A two-dimensional exciton near a dielectric interface

At the distance d = 0.25 begins a medium with 9 times the permittivity, so v = 1/r − 0.8/√(r² + 0.25). In excitonic units the relative motion in the continuum plane has H = −½∇² + V, with V = −v. Enclose E, the lowest level with angular momentum m = 3.

Bounds are rounded outwards (lower ones down, upper ones up), and coefficients so as to raise the parabola. Gaps and percentages come from the printed numbers.

On radial functions, with measure r dr, H = −½(d²/dr² + (1/r)d/dr) + 4.5/r² + V. Near 0, v ≈ 1/r − 1.6, and far out v ≈ 0.2/r + 0.1/r³. Since V ≥ −1/r, the Coulomb level with no nodes, n = 7/2, gives E ≥ −1²/(2·3.5²) = −2/49. V is concave in r², so it lies below the parabola −0.003704 + 0.0000001883r² that touches at r = 81. Its frequency is ω = √0.0000003766, so E ≤ −0.003704 + 4ω ≤ −0.001249.

The positive function ψ = r³ (r + 0.2)^(−0.062) exp(−0.06r) has
  Hψ/ψ = V − 0.0018 + 1.295/r − 1.08872/(r + 0.2) − 0.032922/(r + 0.2)².
Interval arithmetic shows that this exceeds −0.00181 everywhere, so by Barta's theorem E does too.
Some values, each from the unrounded v:
r | r·v | V | parabola | Hψ/ψ
2 | 0.224 | −0.112 | −0.00370 | 0.0321
7 | 0.202 | −0.0289 | −0.00369 | 0.00249
20 | 0.200 | −0.0100 | −0.00363 | −0.00104
30 | 0.200 | −0.00667 | −0.00353 | −0.00139
50 | 0.200 | −0.00400 | −0.00323 | −0.00160
70 | 0.200 | −0.00286 | −0.00278 | −0.00167
100 | 0.200 | −0.00200 | −0.00182 | −0.00172
200 | 0.200 | −0.00100 | 0.00383 | −0.00176
300 | 0.200 | −6.67e-4 | 0.0132 | −0.00178

Temple's E ≥ ⟨H⟩ − variance/(ρ − ⟨H⟩) needs a floor ρ under all but one level of m = 3. Counting nodes in a staircase below V gives ρ = −0.001014. The trial φ = r³ (1 − (309/1400)r)exp(−0.065r) has Hφ = r³ (10783/70000 + (52221/112000000)r)exp(−0.065r) + (V + 1/r)φ, so ⟨H⟩ ≈ 0.001252 − 0.002840 = −0.001588, the first term being kinetic, with variance 9.83e-8. Subtracting 9.83e-8/0.000574 gives E ≥ −0.00176.

Lehmann's and Ritz's bounds from r³ (1 + (α − 2/7)r)exp(−αr), with a geometric sequence of α chosen afresh in each row. The moments (uncertified) are Ritz's, and the variance is that of the mixture with the highest Temple bound. Gaps are relative to the binding at the best upper bound.
functions | first α | ratio | ⟨r⟩ | ⟨v⟩ | variance | lower | upper | gap/binding | seconds, given the α
1 | 0.065 | – | 78.0 | 0.00284 | 9.8e-8 | −0.00176 | −0.00158 | 0.11 | 0.007
2 | 0.046 | 2 | 72.2 | 0.00327 | 9.7e-8 | −0.001667 | −0.001608 | 0.036 | 0.007
3 | 0.064 | 2 | 72.2 | 0.00319 | 1.9e-8 | −0.001659 | −0.001630 | 0.018 | 0.009
5 | 0.06 | 1.5 | 70.2 | 0.00326 | 2.2e-9 | −0.0016365 | −0.0016331 | 0.0021 | 0.01
8 | 0.06 | 1.3 | 70.0 | 0.00327 | 7.2e-11 | −0.001633438 | −0.001633363 | 4.6e-5 | 0.02
12 | 0.05 | 1.3 | 70.0 | 0.00327 | 1.6e-12 | −0.00163336537 | −0.00163336439 | 6.0e-7 | 0.02

So −0.00163336537 ≤ E ≤ −0.00163336439. Half of the variance comes from r < 26 with one function, and from r < 170 with 12. Relative to the binding energy, the earlier lower bounds fall short of the best upper one by 2400% (Coulomb) and 11% (Barta).

Some low levels:
m, level | parabola | lower | upper
0, 1 | −0.0208 | −0.8564360 | −0.8564341
1, 1 | −0.00501 | −0.0091952 | −0.0091943
0, 2 | −0.00221 | −0.0163146 | −0.0163143
2, 1 | −0.00221 | −0.0032069 | −0.0032068
1, 2 | −0.001249 | −0.0032658 | −0.0032645
0, 3 | −0.000798 | −0.0045056 | −0.0045050
So 2p lies at least 0.00711 above 2s, with which 1/r makes it degenerate. The first two s levels' upper bounds give binding energies in the ratio 52, against 9 for 1/r.